The lowest band of a two-dimensional electron in a reversing magnetic field

H = −∂²/∂x² + (−i∂/∂y − A(x))² + V(x) acts in the continuum plane. The field B = A′ is 1 for x < 0, 0.5 for 0 < x < 1.5, −2 for 1.5 < x < 3.5 and 1 for x > 3.5, and A(0) = 0. V is 0.5 for 0 < x < 1.5, and otherwise 0. Enclose E, the bottom of the spectrum.

Bounds are rounded outwards (lower ones down, upper ones up), and the least values of G and the parabolas' minima are rounded down. Gaps come from the printed numbers.

Here A = x, ½x, −2x + 3.75 and x − 6.75 in turn. For ψ = e^(iky)f(x), the potential for f is (A − k)² + V, with lowest level E(k). The commutator of the two velocities gives H ≥ −B + V ≥ −1. Keeping some kinetic energy, H ≥ −0.99∂²/∂x² + 0.1B + V, a potential with steps 0.1, 0.55, −0.2 and 0.1 whose spectrum starts above 0.082.

From above, take f = −39 + 32x − 4x² on 1.5 < x < 6.5, and 0 elsewhere.
x | ∫f² | ∫f′² | ∫Af² | ∫A²f²
1.5 to 3.5 | 7936/15 | 992/3 | −16448/15 | 277328/105
3.5 to 6.5 | 5688/5 | 336 | −12762/5 | 434277/70
The best k is ⟨A⟩ ≈ −2.18936, with energy 0.4000 + 5.3071 − 4.7933, so E ≤ 0.914.

At k = −2.3, for any continuous F, expanding ∫(f′ + Ff)² ≥ 0 bounds E(k) by the least of G = F′ − F² + (A + 2.3)² + V.
x | F | G | least
below 0 | 1.18 + 0.6x | 4.4976 + 3.184x + 0.64x² | 0.537
0 to 0.5 | 1.18 − 3.84x | 0.5576 + 11.3624x − 14.4956x² | 0.557
0.5 to 1 | 0.72 − 2.92x | 2.3516 + 6.5048x − 8.2764x² | 0.580
1 to 1.5 | −0.96 − 1.24x | 3.6284 − 0.0808x − 1.2876x² | 0.610
1.5 to 2 | −4.68 + 1.24x | 15.9401 − 12.5936x + 2.4624x² | 0.602
2 to 2.5 | −5.24 + 1.52x | 10.6649 − 8.2704x + 1.6896x² | 0.544
2.5 to 3 | −5.24 + 1.52x | 10.6649 − 8.2704x + 1.6896x² | 0.548
3 to 3.5 | −3.68 + x | 24.0601 − 16.84x + 3x² | 0.540
3.5 to 4 | −1.44 + 0.36x | 18.0889 − 7.8632x + 0.8704x² | 0.562
4 to 4.5 | −2.56 + 0.64x | 13.8889 − 5.6232x + 0.5904x² | 0.540
4.5 to 5 | −2.92 + 0.72x | 11.9961 − 4.6952x + 0.4816x² | 0.552
5 to 5.5 | −2.92 + 0.72x | 11.9961 − 4.6952x + 0.4816x² | 0.560
above 5.5 | −4.46 + x | 0.9109 + 0.02x | 1.020
So E(−2.3) ≥ 0.537, against an uncertified estimate of 0.782.

Outside −5.75 ≤ k ≤ 3.25, |A − k| ≥ 2.5 for 0 ≤ x ≤ 3.5. Any zero of A − k then has 2.5 magnetic lengths of uniform field on each side. Cut out with Neumann ends, that oscillator starts above 0.98|B|, and the potential is higher everywhere else, so E(k) ≥ 0.98. In between, E(k) − k² is a minimum of functions linear in k, so it's concave and lies above its chords. Fine step potentials bound E(k) at each node:
k | E(k) ≥ | parabola below E back to the last node (rounded) | its minimum
−5.75 | 0.999 | – | –
−5.1 | 0.999 | k² + 10.8500k + 30.3240 | 0.893 at −5.43
−4.4 | 0.999 | k² + 9.5000k + 23.4390 | 0.876 at −4.75
−3.7 | 0.999 | k² + 8.1000k + 17.2790 | 0.876 at −4.05
−3 | 0.999 | k² + 6.7000k + 12.0990 | 0.876 at −3.35
−2.4 | 0.786 | k² + 5.0450k + 7.1340 | 0.770 at −2.52
−2 | 0.821 | k² + 4.4875k + 5.7960 | 0.761 at −2.24
−1.6 | 0.924 | k² + 3.8575k + 4.5360 | 0.815 at −1.93
−1 | 0.988 | k² + 2.7067k + 2.6947 | 0.863 at −1.35
−0.5 | 0.944 | k² + 1.4120k + 1.4000 | 0.901 at −0.71
0 | 0.890 | k² + 0.3920k + 0.8900 | 0.851 at −0.20
1 | 0.999 | k² − 0.8910k + 0.8900 | 0.691 at 0.45
2.1 | 0.999 | k² − 3.1000k + 3.0990 | 0.696 at 1.55
2.7 | 0.999 | k² − 4.8000k + 6.6690 | 0.909 at 2.40
3.25 | 0.999 | k² − 5.9500k + 9.7740 | 0.923 at 2.98
The weakest stretch, 0 to 1, gives E ≥ 0.691.

Finite elements at k = −2.31 give E ≤ 0.782251. Adding nodes where the bound is weakest, with each E(k) bounded to five places:
nodes | weakest k | lower | gap/max abs(B) | seconds
2 | −1.25 | −20 | 10 | 1
4 | 1.12 | −3.6 | 2.2 | 2
7 | −2.00 | −0.01 | 0.40 | 3
11 | −1.58 | 0.64 | 0.071 | 4
16 | 1.55 | 0.697 | 0.043 | 6
22 | −2.31 | 0.78205 | 1.0e-4 | 8
23 | −2.31 | 0.782151 | 5.0e-5 | 8
With 23 nodes, the parabolas stay above the unrounded upper bound outside [−2.33, −2.28], so any minimizing k lies there.

At k = −2.31, ⟨x⟩ ≈ 4.09, ⟨(A − k)²⟩ ≈ 0.392 and E″ ≈ 0.99, and the regions hold 6.8e-7, 1.6e-4, 0.2448 and 0.7550 of the state (uncertified). The band dips at least 0.217 below the bulk Landau level 1.